Order of two Bloch levels at N in a body-centred cubic lattice with space group Im3̄m

A particle in the infinite continuum has H = −∇² + V, with

V = 0.4 C₁ − 0.5 C₂
C₁ = cos(x + y) + cos(x − y) + cyclic
C₂ = cos 2x + cos 2y + cos 2z

Lengths are in units of a/2π and energies of (2πħ/a)²/2m, for a cube of side a. Reciprocal vectors G = (h, j, l) have integer entries with h + j + l even, and |G|² = h² + j² + l².

At Bloch vector k = (1/2, 1/2, 0), sector A is even under (x, y, z) → (y, x, z) and (x, y, −z), and odd under (−y, −x, z). Sector B is even under (−y, −x, z), (y, x, −z) and (x, y, −z). Bound their lowest levels, E_A and E_B, and Δ = E_B − E_A. “+ cyclic” adds the two images, under x → y → z → x, of all the terms before it in its sum.

Bounds are rounded outwards (lower ones down, upper ones up). Percentages, and bounds on Δ for this V, come from the printed numbers.

Term by term V ≥ −(0.4×6 + 0.5×3) = −3.9, and subdividing the cell proves V ≥ v = −2.31.

Sector A has symmetrized waves of kinetic energy 0.5, 2.5, 3.5, …, of which ten are needed.

function | kinetic energy t | mean square
f₁ = sin(x/2 + y/2) | 0.5 | 1/2
f₂ = sin(3x/2 − y/2) − sin(x/2 − 3y/2) | 2.5 | 1
f₃ = sin(3x/2 + y/2) cos z + sin(x/2 + 3y/2) cos z | 3.5 | 1/2
f₄ = sin(3x/2 + 3y/2) | 4.5 | 1/2
f₅ = sin(x/2 + y/2) cos 2z | 4.5 | 1/4
f₆ = sin(5x/2 + y/2) + sin(x/2 + 5y/2) | 6.5 | 1
f₇ = sin(3x/2 − y/2) cos 2z − sin(x/2 − 3y/2) cos 2z | 6.5 | 1/2
f₈ = sin(5x/2 − y/2) cos z − sin(x/2 − 5y/2) cos z | 7.5 | 1/2
f₉ = sin(5x/2 − 3y/2) − sin(3x/2 − 5y/2) | 8.5 | 1
f₁₀ = sin(7x/2 − y/2) − sin(x/2 − 7y/2) | 12.5 | 1

C₁f₁ = −(1/2) f₁ + (1/2) f₂ + f₃ + (1/2) f₄
C₂f₁ = −(1/2) f₂ + f₅ + (1/2) f₆
Vf₁ = −0.2 f₁ + 0.45 f₂ + 0.4 f₃ + 0.2 f₄ − 0.5 f₅ − 0.25 f₆
C₁f₂ = f₁ − (1/2) f₂ + f₃ + (1/2) f₆ + f₈ + (1/2) f₉
C₂f₂ = −f₁ + f₄ + f₇ − (1/2) f₉ + (1/2) f₁₀
Vf₂ = 0.9 f₁ − 0.2 f₂ + 0.4 f₃ − 0.5 f₄ + 0.2 f₆ − 0.5 f₇ + 0.4 f₈ + 0.45 f₉ − 0.25 f₁₀

So f₁ has energy θ = 0.5 − 0.2 = 0.3, and squared couplings (after normalization) w₂ = 0.45²×2 = 0.405, w₃ = 0.4² = 0.16, w₄ = 0.2² = 0.04, w₅ = 0.5²/2 = 0.125 and w₆ = 0.25²×2 = 0.125. Orthogonal to f₁ and f₂, H ≥ t + v ≥ 3.5 − 2.31 = 1.19. So E = −0.09 is a lower bound if the Schur complement of H − E on f₁ and f₂ is nonnegative. Each other function lowers that by at most the product of its couplings over t + v − E, which leaves 1/2 × [[a, b], [b, c]], with
a = 0.39 − 0.16/1.28 − 0.165/2.28 − 0.125/4.28 ≥ 0.1634
c = 4.78 − 0.16/1.28 − 0.25/2.28 − 0.33/4.28 − 0.16/5.28 − 0.405/6.28 − 0.125/10.28 ≥ 4.3612
|b| = |0.9 − 0.16/1.28 + 0.1/2.28 + 0.1/4.28| ≤ 0.8423
As a > 0 and ac ≥ b², E_A ≥ −0.09. From above, f₁ + u f₂ has energy (0.3 + 1.8 u + 4.6 u²)/(1 + 2 u²), and u = −0.21 gives E_A ≤ 0.115.

Sector B starts at t = 0.5, 1.5, 2.5, …, of which eleven are needed.

function | t | mean square
g₁ = cos(x/2 + y/2) | 0.5 | 1/2
g₂ = cos(x/2 − y/2) cos z | 1.5 | 1/4
g₃ = cos(3x/2 − y/2) + cos(x/2 − 3y/2) | 2.5 | 1
g₄ = cos(3x/2 + y/2) cos z + cos(x/2 + 3y/2) cos z | 3.5 | 1/2
g₅ = cos(3x/2 + 3y/2) | 4.5 | 1/2
g₆ = cos(x/2 + y/2) cos 2z | 4.5 | 1/4
g₇ = cos(3x/2 − 3y/2) cos z | 5.5 | 1/4
g₈ = cos(5x/2 + y/2) + cos(x/2 + 5y/2) | 6.5 | 1
g₉ = cos(3x/2 − y/2) cos 2z + cos(x/2 − 3y/2) cos 2z | 6.5 | 1/2
g₁₀ = cos(5x/2 − y/2) cos z + cos(x/2 − 5y/2) cos z | 7.5 | 1/2
g₁₁ = cos(x/2 − y/2) cos 3z | 9.5 | 1/4

C₁g₁ = (1/2) g₁ + 2 g₂ + (1/2) g₃ + g₄ + (1/2) g₅
C₂g₁ = (1/2) g₃ + g₆ + (1/2) g₈
Vg₁ = 0.2 g₁ + 0.8 g₂ − 0.05 g₃ + 0.4 g₄ + 0.2 g₅ − 0.5 g₆ − 0.25 g₈
C₁g₂ = g₁ + (1/2) g₂ + (1/2) g₃ + (1/2) g₄ + g₆ + (1/2) g₇ + (1/2) g₉
C₂g₂ = (1/2) g₂ + (1/2) g₄ + (1/2) g₁₀ + (1/2) g₁₁
Vg₂ = 0.4 g₁ − 0.05 g₂ + 0.2 g₃ − 0.05 g₄ + 0.4 g₆ + 0.2 g₇ + 0.2 g₉ − 0.25 g₁₀ − 0.25 g₁₁

Here θ = 0.5 + 0.2 = 0.7, and w₂ = 0.8²/2 = 0.32, w₃ = 0.05²×2 = 0.005, w₄ = 0.4² = 0.16, w₅ = 0.2² = 0.04, w₆ = 0.5²/2 = 0.125 and w₈ = 0.25²×2 = 0.125. Keeping g₁ and g₂, with E = −0.13 below 2.5 − 2.31:
a = 0.83 − 0.005/0.32 − 0.16/1.32 − 0.165/2.32 − 0.125/4.32 ≥ 0.593
c = 0.79 − 0.08/0.32 − 0.0025/1.32 − 0.08/2.32 − 0.02/3.32 − 0.04/4.32 − 0.0625/5.32 − 0.03125/7.32 ≥ 0.472
|b| = |0.4 + 0.02/0.32 + 0.02/1.32 + 0.1/2.32| ≤ 0.521
As a > 0 and ac ≥ b², E_B ≥ −0.13. From above, g₁ + u g₂ has energy (0.7 + 0.8 u + 0.725 u²)/(1 + 0.5 u²), and u = −0.76 gives E_B ≤ 0.40.

So far −0.245 ≤ Δ ≤ 0.49, which leaves the order open. Now let P project on a sector's n functions of least kinetic energy, listed above or not. Ritz's upper bound ignores the rest. Schur's lower bound keeps the couplings to them, but lowers V to −2.31 among them. Aronszajn's lowers W = V + 2.31 ≥ 0 to WP(PWP)⁻¹PW, and also bounds the second level, which Temple's inequality needs.

sector | n | Ritz (upper) | Schur | Aronszajn | Temple | (upper − best lower)/splitting | time
A | 1 | 0.30 | −0.49 | −0.36 | −1.87 | 315% | 4 ms
A | 3 | 0.09 | −0.05 | −0.04 | −0.15 | 62% | 4 ms
A | 7 | 0.0097 | 0.0030 | 0.0033 | −0.0116 | 3.1% | 4 ms
A | 16 | 0.00494 | 0.00455 | 0.00456 | 0.00280 | 0.18% | 5 ms
A | 37 | 0.00461505 | 0.00461405 | 0.00461407 | 0.00460399 | 0.00047% | 7 ms
B | 1 | 0.70 | −1.02 | −0.89 | no bound | 760% | 4 ms
B | 3 | 0.37 | 0.05 | 0.09 | −0.30 | 134% | 4 ms
B | 7 | 0.249 | 0.198 | 0.201 | 0.076 | 23% | 5 ms
B | 16 | 0.21431 | 0.21373 | 0.21375 | 0.20931 | 0.27% | 5 ms
B | 38 | 0.2138253 | 0.2138216 | 0.2138216 | 0.2137646 | 0.0018% | 7 ms

Hence 0.20920655 ≤ Δ ≤ 0.20921123, and A is lower. Among all the levels at this k (uncertified), E_A is band 1 and E_B is band 2.

First-order perturbation theory gives Δ = 0.4. Second order gives 0.3 − 0.405/2 − 0.16/3 − 0.165/4 − 0.125/6 ≈ −0.018 for A, which is provably too low, by about 11% of |Δ|. For B it gives 0.7 − 0.32/1 − 0.005/2 − 0.16/3 − 0.165/4 − 0.125/6 ≈ 0.262, which is provably too high, by about 23% of |Δ|.

By Hellmann–Feynman, ⟨C⟩ is a level's slope in that term's amplitude. The means in the converged states are uncertified, and the last column is proved.

term | mean in f₁ | in state A | in g₁ | in state B | Δ without the term
C₁ | −1/2 | −1.10 | 1/2 | −1.00 | [−0.000001, 0.000001]
C₂ | 0 | 0.63 | 0 | 0.62 | [0.189, 0.190]